Ground-state bootstrap of an anharmonic well in a magnetic field

A spinless particle of unit mass and charge moves in ℝ², with ħ = 1, in a uniform field B = 2 across the plane. H = ½(p − A)² + V, with A = ½B(−y, x) and
  V = 2(x² + y²) + 0.5(x² + y²)² − 0.5x²y² − 0.5(x³ − 3xy²).
Bound the ground energy E₀ on both sides.

Bounds, including those on V and trial energies, are rounded outwards (lower ones down, upper ones up). Widths and growth factors come from the printed numbers, and keep two significant digits.

Expanded,
  H = 0.5p_x² + 0.5p_y² − xp_y + yp_x + 0.5x⁴ + 0.5x²y² + 0.5y⁴ − 0.5x³ + 1.5xy² + 2.5x² + 2.5y².
Means are averaged over the symmetry y → −y with complex conjugation. The equations of motion are
  i[H, x] = p_x + y
  i[H, y] = p_y − x
  i[H, p_x] = p_y − 2x³ − xy² + 1.5x² − 1.5y² − 5x
  i[H, p_y] = −p_x − x²y − 2y³ − 3xy − 5y
and stationarity gives
  O = y: ⟨p_y⟩ − ⟨x⟩ = 0
  O = p_x: ⟨p_y⟩ − 2⟨x³⟩ − ⟨xy²⟩ + 1.5⟨x²⟩ − 1.5⟨y²⟩ − 5⟨x⟩ = 0
  O = xy: ⟨xp_y⟩ + ⟨yp_x⟩ − ⟨x²⟩ + ⟨y²⟩ = 0
  O = xp_x: ⟨p_x²⟩ + ⟨xp_y⟩ + ⟨yp_x⟩ − 2⟨x⁴⟩ − ⟨x²y²⟩ + 1.5⟨x³⟩ − 1.5⟨xy²⟩ − 5⟨x²⟩ = 0
  O = yp_y: ⟨p_y²⟩ − ⟨xp_y⟩ − ⟨yp_x⟩ − ⟨x²y²⟩ − 2⟨y⁴⟩ − 3⟨xy²⟩ − 5⟨y²⟩ = 0
No operator lowers the ground energy, so ⟨O†[H, O]⟩ ≥ 0:
  O = x − iy: −⟨xp_y⟩ + ⟨yp_x⟩ + ⟨x²⟩ + ⟨y²⟩ + 1 ≥ 0
  O = p_x + ip_y: −⟨p_x²⟩ − ⟨p_y²⟩ + 2⟨x³p_y⟩ − ⟨x²yp_x⟩ + ⟨xy²p_y⟩ − 2⟨y³p_x⟩ − 1.5⟨x²p_y⟩ − 3⟨xyp_x⟩ + 1.5⟨y²p_y⟩ + 5⟨xp_y⟩ − 5⟨yp_x⟩ + 3.5⟨x²⟩ + 3.5⟨y²⟩ + 5 ≥ 0
  O = p_x − ip_y: ⟨p_x²⟩ + ⟨p_y²⟩ − 2⟨x³p_y⟩ + ⟨x²yp_x⟩ − ⟨xy²p_y⟩ + 2⟨y³p_x⟩ + 1.5⟨x²p_y⟩ + 3⟨xyp_x⟩ − 1.5⟨y²p_y⟩ − 5⟨xp_y⟩ + 5⟨yp_x⟩ + 3.5⟨x²⟩ + 3.5⟨y²⟩ + 5 ≥ 0
  O = p_x − ix: −⟨p_x²⟩ + ⟨xp_y⟩ − ⟨yp_x⟩ − 2⟨x⁴⟩ − ⟨x²y²⟩ + 1.5⟨x³⟩ − 1.5⟨xy²⟩ − 2⟨x²⟩ + 0.5⟨y²⟩ − 1.5⟨x⟩ + 3 ≥ 0
  O = p_y − iy: −⟨p_y²⟩ + ⟨xp_y⟩ − ⟨yp_x⟩ − ⟨x²y²⟩ − 2⟨y⁴⟩ − 3⟨xy²⟩ + 0.5⟨x²⟩ − 2⟨y²⟩ + 1.5⟨x⟩ + 3 ≥ 0
Products of x and p are Weyl-ordered.

The lowest Landau level and V ≥ −0.001, which a sum of squares proves, give E₀ ≥ 0.999. With mixed moments, H equals 2.3 + v†Gv, where the positive pivots of G's Gaussian elimination show that it is a sum of squares:
  v = (p_y, ip_x, y², x², iy, x, 1), G = [0.5, −0.2105, 0, 0, −1.186, −0.5, 0; −0.2105, 0.5, 0.3155, −0.105, 0.5, 1.187, −0.0442; 0, 0.3155, 0.5, 0.25, 0.0004, 0.75, −0.1598; 0, −0.105, 0.25, 0.5, −0.0001, −0.25, −0.1608; −1.186, 0.5, 0.0004, −0.0001, 2.8196, 1.188, −0.0001; −0.5, 1.187, 0.75, −0.25, 1.188, 2.8216, −0.105; 0, −0.0442, −0.1598, −0.1608, −0.0001, −0.105, 0.073], pivots ≈ 0.50, 0.41, 0.26, 0.050, 0.0064, 0.0035, 0.0045
So E₀ ≥ 2.3.

By themselves, squares O†O with O above weight 2 add nothing, since their leading terms can't cancel. They count in the rows that impose both ⟨O†O⟩ ≥ 0 and ⟨O†[H, O]⟩ ≥ 0. The weights are 1 for x and y and 2 for each momentum. The table has the least and greatest ⟨H⟩ that the constraints allow, for all O up to a weight, from exactly checked semidefinite duals. The width between them is relative to E₀ − min V ≈ 2.38.

constraints | free moments | lower | upper | width | seconds
squares only | 16 | 2.306 | none | — | 0.02
both, weight 2 | 13 | 2.306 | 2.54 | 0.098 | 0.04
both, weight 3 | 27 | 2.38113 | 2.3842 | 0.0013 | 0.08
both, weight 4 | 43 | 2.38145972 | 2.3814638 | 1.7×10⁻⁶ | 0.4

A trial state with 46 oscillator states a mode gives E₀ ≤ 2.38146013. With constraints left out at weight 3, each bound's distance from the opposite end of the best interval, [2.38145972, 2.38146013], grows by the factor in brackets:

restriction | lower | upper
momenta appear in no product | 2.3781 (×10) | 2.51 (×47)
no O above weight 2 mixes variables | 2.3789 (×7.8) | 2.395 (×4.9)
⟨O†[H, O]⟩ ≥ 0 only to weight 2, stationarity kept | 2.306 (×230) | 2.54 (×58)
⟨O†O⟩ only to weight 2 | 2.306 (×230) | 2.53 (×54)

With ⟨H⟩ at most the trial state's energy, the constraints bound other means, beside uncertified values.

mean of | certified at weight 3 | an optimum with squares only
L = xp_y − yp_x | [0.00227, 0.00303] | 0 within 10⁻⁴
x² + y² | [0.40075, 0.40150] | 0.42
x | [−0.00157, −0.00091] | 0 within 10⁻⁴
x² − y² | [−0.00054, 0.00033] | 0 within 10⁻⁴
(x² + y²)² | [0.3146, 0.3181] | 0.18

The trial states (x + iy)ᵐ exp(−(x² + y²)/4v) have energies
  m = 0: 0.25/v + 5v + 3.5v² ≤ 2.390 at v = 0.2
  m = 1: 0.5/v − 1 + 10v + 10.5v² ≤ 3.911 at v = 0.19
At B = 0, weight 3 and a trial state put the ground energy in [2.17390, 2.17449], so the diamagnetic shift is in [0.206969, 0.207561]. In other fields, at weight 3:

B | E₀ | ⟨xp_y − yp_x⟩
1 | [2.2273, 2.2312] | [0.0007, 0.0025]
3 | [2.6198, 2.6220] | [0.0029, 0.0045]
4 | [2.9245, 2.9260] | [0.0034, 0.0050]